Which of P, Q, G, T1 and T2 are needed: 8 electrons in 7 orbitals of acrolein with its C2–H7 bond stretched to 2.50 Å

Acrolein (C₃H₄O, SMILES C=CC=O, with its heavy atoms numbered from the left), with its C2–H7 bond stretched from 1.08 to 2.50 Å. It lies in the xy plane. Bond lengths in Å: C1–C2 1.33; C2–C3 1.46. We keep 8 electrons in 7 atom-centred combinations of RHF/6-31G* orbitals, and freeze the other 22. They are 1 = sp(C2→C3), 2 = sp(C3→C2), 3 = p(O), 4 = pz(C1), 5 = pz(C2), 6 = sp(C2→H7), 7 = s(H7).

H = Σ h_pq E_pq + ½ Σ (pq|rs)(E_pq E_rs − δ_qr E_ps), where E_pq = a_p†a_q + b_p†b_q, and a and b annihilate up and down electrons. Our bounds are for this finite model, defined by these rounded integrals, with h_pq = h_qp, (pq|rs) = (qp|rs) = (rs|pq) and all others zero. Repulsion integrals under 3 were replaced by their mean field. All energies are in millihartree.
h11 = −3182, h22 = −2906, h33 = −2612, h44 = −2013, h55 = −2862, h66 = −2839, h77 = −1792, h12 = −522, h13 = −18, h16 = −90, h17 = 5, h23 = 106, h26 = 46, h27 = −4, h36 = 8, h37 = 2, h45 = −124, h67 = −15
(11|11) = 837, (11|22) = 528, (11|33) = 261, (11|44) = 311, (11|55) = 617, (11|66) = 575, (11|77) = 211, (22|22) = 833, (22|33) = 365, (22|44) = 240, (22|55) = 392, (22|66) = 354, (22|77) = 175, (33|33) = 779, (33|44) = 153, (33|55) = 224, (33|66) = 216, (33|77) = 157, (44|44) = 593, (44|55) = 334, (44|66) = 308, (44|77) = 162, (55|55) = 609, (55|66) = 537, (55|77) = 213, (66|66) = 637, (66|77) = 262, (77|77) = 603
(12|12) = 16, (15|15) = 77, (16|16) = 55, (23|23) = 6, (25|25) = 7, (26|26) = 7, (45|45) = 7, (56|56) = 40, (67|67) = 6
(11|12) = 24, (11|13) = −3, (11|16) = −11, (11|23) = 13, (11|26) = −3, (11|27) = −4, (11|45) = −19, (11|67) = −26, (22|12) = 17, (22|13) = 4, (22|16) = −11, (22|23) = 21, (22|26) = −35, (22|27) = −6, (22|36) = −3, (22|37) = −3, (22|67) = −10, (33|12) = −7, (33|13) = −10, (33|16) = 12, (33|23) = −4, (33|26) = −9, (33|27) = 3, (33|36) = 6, (33|37) = 8, (44|16) = −25, (44|17) = 3, (44|23) = 5, (44|26) = 8, (44|27) = −4, (44|45) = −14, (44|67) = −8, (55|12) = 5, (55|13) = −3, (55|16) = −6, (55|23) = 8, (55|26) = 10, (55|27) = −3, (55|45) = −12, (55|67) = −19, (66|13) = −5, (66|16) = 21, (66|23) = 6, (66|26) = 22, (66|45) = −16, (66|67) = −17, (77|16) = 13, (77|26) = 7, (77|27) = 4, (77|67) = −13
(12|23) = 3, (12|26) = −3, (14|15) = −8, (14|56) = −4, (15|24) = 3, (15|25) = 8, (15|46) = −6, (15|56) = 19, (16|17) = −5, (16|23) = −4, (16|45) = −4, (24|25) = 3, (25|56) = 3, (46|56) = −4

We want the energy E of the lowest singlet to within 3. In which order should the standard conditions be added, and which make others redundant? The variational 2-RDM (two-electron reduced density matrix) lower bound, or bootstrap, is a semidefinite program. Its unknowns are the one- and two-body moments (expectation values), and it minimizes ⟨H⟩ under conditions that the true state meets. The moments that it finds, the minimizer, need not be those of any state. They can be taken real, and averaged over spin rotations and the changes of orbitals' signs that leave H unchanged. They obey the sum rules ⟨N⟩ = 8, ⟨E_pq N⟩ = 8⟨E_pq⟩ and ⟨S²⟩ = 0, with ⟨b_p†a_q S₊⟩ = 0 since S₊ = Σ a_p†b_p annihilates a singlet. The usual conditions are ⟨O†O⟩ ≥ 0 for every O that removes two electrons (the P condition), adds two (Q) or moves one (G), and each splits into a singlet and a triplet block by the spin of O. We start with Q alone. We leave aside doublet T2, which is by far the largest block. At each step we try several further conditions, and keep the cheapest that meets the target, or else the cheapest that gains at least half as much as the best.

For orbital 1, say, α1 = a1†a1, β1 = b1†b1, α1′ = 1 − α1, n1 = E11, q1 = n1 − 1, S1 is its spin, and s1 projects on single occupation. A configuration lists the number of electrons in each orbital. The upper bound comes from a trial state, here the lowest singlet eigenvector, at −13394.691. Its main configurations, with their weights rounded down, are 1121111 30.8%, 2021111 12.0%, 0221111 10.8%, 1120211 7.9%, 1122011 6.2%, 0220211 3.1%. Numbers are computed in floating point unless they are called proved. Proved bounds are rounded outwards. Unproved energies and gains can be off by 1 in their last digit, as we round them so that they add up. Working uses the printed numbers, an expectation value given without working uses the unrounded moments, and a 0 may be a small number rounded.

Step 1. Q alone gives −14739.213, which leaves a gap of 1344.522. We show a few of the moments, rounded, in units of 10⁻³. We mostly pick ones that differ a lot from the trial state's, or that a test below depends on.
moment | meaning | trial state | minimizer
s2 | sp(C3→C2) singly occupied | 567 | 1482
s4 | pz(C1) singly occupied | 680 | 2560
q1q4 | excess electrons in sp(C2→C3) times excess electrons in pz(C1) | 17 | 3717
S1·S4 | spin correlation of sp(C2→C3) and pz(C1) | −18 | −1011
E21 | an electron from sp(C2→C3) to sp(C3→C2) | 954 | 1444
E21n2 | an electron from sp(C2→C3) to sp(C3→C2), times electrons in sp(C3→C2) | 476 | 1444
E21q4 | an electron from sp(C2→C3) to sp(C3→C2), times excess electrons in pz(C1) | −38 | −4845
Against the trial state, the minimizer changes the terms of H that move no electrons by −958.90. Among the others, it saves most on moving an electron from sp(C2→C3) to sp(C3→C2) (−450.32).

To find the numbered tests, we scan thousands of simple inequalities at the minimizer, and pick a few that it breaks, favouring short ones with a large estimated gain.

(1) This tests the amplitude for moving an electron from sp(C2→C3) to sp(C3→C2) with the P operators u = a1b2 and v = a2b2.
⟨u†u⟩ = ⟨α1β2⟩ = −471, which is already impossible
⟨v†v⟩ = ⟨α2β2⟩ = −482, which is already impossible
⟨u†v⟩ = ⟨a2†a1β2⟩ = 722
For O = u − v, ⟨O†O⟩ = −471 + (−482) − 2(722) = −2397, which is impossible. The trial state gives 40.

(2) This tests the amplitude for moving an electron from sp(C2→C3) to sp(C3→C2) with the G operators u = b4†a1 and v = b4†a2.
⟨u†u⟩ = ⟨α1β4′⟩ = ⟨α1 − α1β4⟩ = 270 − 1011 = −741, which is already impossible
⟨v†v⟩ = ⟨α2β4′⟩ = ⟨α2 − α2β4⟩ = 259 − 740 = −481, which is already impossible
⟨u†v⟩ = ⟨a2†a1 − a2†a1β4⟩ = 722 − (−1165) = 1887
For O = u − v, ⟨O†O⟩ = −741 + (−481) − 2(1887) = −4996, which is impossible. The trial state gives 36.

Erdahl's T1 condition is ⟨O†O + OO†⟩ ≥ 0 for any sum O of products of three annihilators. The three-body terms cancel. T2 is like T1, but for products of a creator followed by two annihilators. Doublet or quartet limits O to that spin.
A condition's cost is its number of Lagrange multipliers: one for an equation or inequality, and r(r + 1)/2 for each spin block with r rows, which makes 3724 for P, Q and G. Its least eigenvalue is that of its matrix at the current minimizer, in the moments' units, with a row for each distinct product of operators. Its gain is the rise in the bound when we add it and solve again.
condition | cost | least eigenvalue | gain
singlet P | 406 | −1970 | 1131.429
triplet P | 231 | −500 | 677.896
singlet G | 1225 | −5939 | 1324.039
triplet G | 1225 | −2970 | 1173.941
doublet T1 | 6328 | −1985 | 1300.580
quartet T1 | 630 | −500 | 695.957
quartet T2 | 10878 | −2970 | 1232.298
We keep triplet P, and the gap falls to 666.626.

Step 2.
moment | meaning | trial state | minimizer
q1q2 | excess electrons in sp(C2→C3) times excess electrons in sp(C3→C2) | −400 | −950
S4·S5 | spin correlation of pz(C1) and pz(C2) | −501 | 0
S6·S7 | spin correlation of sp(C2→H7) and s(H7) | −613 | −84
E61 | an electron from sp(C2→C3) to sp(C2→H7) | 107 | 110
E21n2 | an electron from sp(C2→C3) to sp(C3→C2), times electrons in sp(C3→C2) | 476 | 932

(3) This tests the amplitude for moving an electron from sp(C2→C3) to sp(C3→C2) with the T1 operators u = a1b1a2 and v = a1a2b2, writing (u,v) for ⟨u†v + vu†⟩.
(u,u) = ⟨α1β1α2 + α1′β1′α2′⟩ = ⟨1 − α1 − β1 − α2 + α1β1 + α1α2 + β1α2⟩ = 1000 − 507 − 507 − 517 + 13 + 24 + 24 = −470, which is already impossible
(v,v) = ⟨α1α2β2 + α1′α2′β2′⟩ = ⟨1 − α1 − α2 − β2 + α1α2 + α1β2 + α2β2⟩ = 1000 − 507 − 517 − 517 + 24 + 24 + 34 = −459, which is already impossible
(u,v) = ⟨b2†b1 − b2†b1α1 − b2†b1α2⟩ = 467 − 466 − 466 = −465
For O = u + v, (O,O) = −470 + (−459) + 2(−465) = −1859, which is impossible. The trial state gives 3.6.

(4) X = q1 + q2, the electrons in sp(C2→C3) and sp(C3→C2) less 2, takes integer values, so X² ≥ X.
⟨X⟩ = ⟨q1 + q2⟩ = 13 + 33 = 46
⟨X²⟩ = ⟨2 − s1 − s2 + 2 q1q2⟩ = 2000 − 986 − 965 + 2(−950) = −1851
⟨½X(X − 1)⟩ = ½(−1851) − ½(46) = −948.5, which is impossible. The trial state gives 3.

condition | cost | least eigenvalue | gain
singlet P | 406 | −956 | 504.722
singlet G | 1225 | −1547 | 647.743
triplet G | 1225 | −762 | 505.600
doublet T1 | 6328 | −977 | 645.386
quartet T1 | 630 | −79 | 19.938
quartet T2 | 10878 | −1048 | 636.724
The last addition has cut the gain of quartet T1 from 695.957 to 19.938. We keep singlet P, and the gap falls to 161.904.

Step 3.
moment | meaning | trial state | minimizer
s5 | pz(C2) singly occupied | 680 | 816
q4q6 | excess electrons in pz(C1) times excess electrons in sp(C2→H7) | 18 | 692
q5q6 | excess electrons in pz(C2) times excess electrons in sp(C2→H7) | −18 | −660
q5q7 | excess electrons in pz(C2) times excess electrons in s(H7) | 17 | 674
E23 | an electron from p(O) to sp(C3→C2) | −223 | −254

(5) This tests a diagonal element of T2 on pz(C1), pz(C2) and sp(C2→H7), with u = b4†a5a6.
(u,u) = ⟨β4′α5α6 + β4α5′α6′⟩ = ⟨β4 − β4α5 − β4α6 + α5α6⟩ = 479 − 394 − 421 + 98 = −238, which is impossible. The trial state gives 152.

(6) This tests a diagonal element of T1 on pz(C2) and sp(C2→H7), with u = a5b5a6.
(u,u) = ⟨α5β5α6 + α5′β5′α6′⟩ = ⟨1 − α5 − β5 − α6 + α5β5 + α5α6 + β5α6⟩ = 1000 − 524 − 524 − 501 + 116 + 98 + 97 = −238, which is impossible. The trial state gives 151.

condition | cost | least eigenvalue | gain
singlet G | 1225 | −876 | 148.480
triplet G | 1225 | −48 | 7.879
doublet T1 | 6328 | −280 | 146.446
quartet T1 | 630 | −153 | 38.728
quartet T2 | 10878 | −281 | 148.305
The last addition has raised the gain of quartet T1 from 19.938 to 38.728. We keep singlet G, and the gap falls to 13.424.

Step 4.
moment | meaning | trial state | minimizer
S4·S5 | spin correlation of pz(C1) and pz(C2) | −501 | −525
S4·S7 | spin correlation of pz(C1) and s(H7) | 51 | 96
S5·S6 | spin correlation of pz(C2) and sp(C2→H7) | 50 | 95
E23 | an electron from p(O) to sp(C3→C2) | −223 | −225
E76 | an electron from sp(C2→H7) to s(H7) | 713 | 719
Against the trial state, the minimizer changes the terms of H that move no electrons by −21.14. Among the others, it saves most on moving an electron from sp(C2→H7) to s(H7) (−1.68).

(7) This tests the spins and occupations of pz(C1), pz(C2) and sp(C2→H7) with the T2 operators u = a6†a4a5 and v = b6†a4b5.
(u,u) = ⟨α4α5α6′ + α4′α5′α6⟩ = ⟨α6 + α4α5 − α4α6 − α5α6⟩ = 487 + 0 − 207 − 279 = 1
(v,v) = ⟨α4β5β6′ + α4′β5′β6⟩ = ⟨β6 + α4β5 − α4β6 − β5β6⟩ = 487 + 350 − 271 − 279 = 287
(u,v) = ⟨a5†b6†b5a6⟩ = −63
For O = 6u + v, (O,O) = 36(1) + 287 + 12(−63) = −433, which is impossible. The trial state gives 90.

(8) This tests the spins and occupations of pz(C1), pz(C2) and s(H7) with the T1 operators u = a4a5b7 and v = a4b5a7.
(u,u) = ⟨α4α5β7 + α4′α5′β7′⟩ = ⟨1 − α4 − α5 − β7 + α4α5 + α4β7 + α5β7⟩ = 1000 − 480 − 520 − 509 + 0 + 207 + 302 = 0
(v,v) = ⟨α4β5α7 + α4′β5′α7′⟩ = ⟨1 − α4 − β5 − α7 + α4β5 + α4α7 + β5α7⟩ = 1000 − 480 − 520 − 509 + 350 + 271 + 302 = 414
(u,v) = ⟨−a5†b7†b5a7⟩ = −64
For O = 7u + v, (O,O) = 49(0) + 414 + 14(−64) = −482, which is impossible. The trial state gives 89.

condition | cost | least eigenvalue | gain
triplet G | 1225 | −63 | 6.738
doublet T1 | 6328 | −48 | 11.263
quartet T1 | 630 | −1.5 | 0.506
quartet T2 | 10878 | −63 | 11.595
We keep doublet T1, and the gap falls to 2.161.

That meets the target. Have later blocks made earlier ones redundant? We try without each, as long as one of P, Q and G stays whole to keep the moments bounded.
without | cost saved | gap
singlet Q | 406 | 5.122
triplet Q | 231 | 2.251
triplet P | 231 | 2.161
singlet P | 406 | 2.505
singlet G | 1225 | 15.458
doublet T1 | 6328 | 13.424
We drop singlet P, the most costly that the target can spare.

without | cost saved | gap
triplet P | 231 | 2.505
singlet G | 1225 | 21.240
doublet T1 | 6328 | 18.883
We drop triplet P.

without | cost saved | gap
singlet G | 1225 | 43.942
doublet T1 | 6328 | 20.483
The target needs each of these.

T2′ extends T2 by letting each of its two squares add its own single annihilators, on any of the same orbitals, to O.
We are left with singlet Q, triplet Q, singlet G and doublet T1, which cost 8190 and leave 2.505. For comparison, P, Q and G leave 6.686, and all nine blocks leave 1.115. Adding all of T2′ to those, at a cost of 74781, would leave 0.187.

For the conditions that we kept, the Lagrange multipliers write H as a constant plus terms with nonnegative expectation values (a sum-of-squares certificate, too long to print). Rounding them and the trial state, checking in exact arithmetic and rounding the result outwards proves −13397.197 ≤ E ≤ −13394.691.
Evaluating the certificate in the trial state shows where the remaining gap is, rounded so as to add up: 0.288 in singlet Q, 0.023 in triplet Q, 0.538 in singlet G and 1.656 in doublet T1.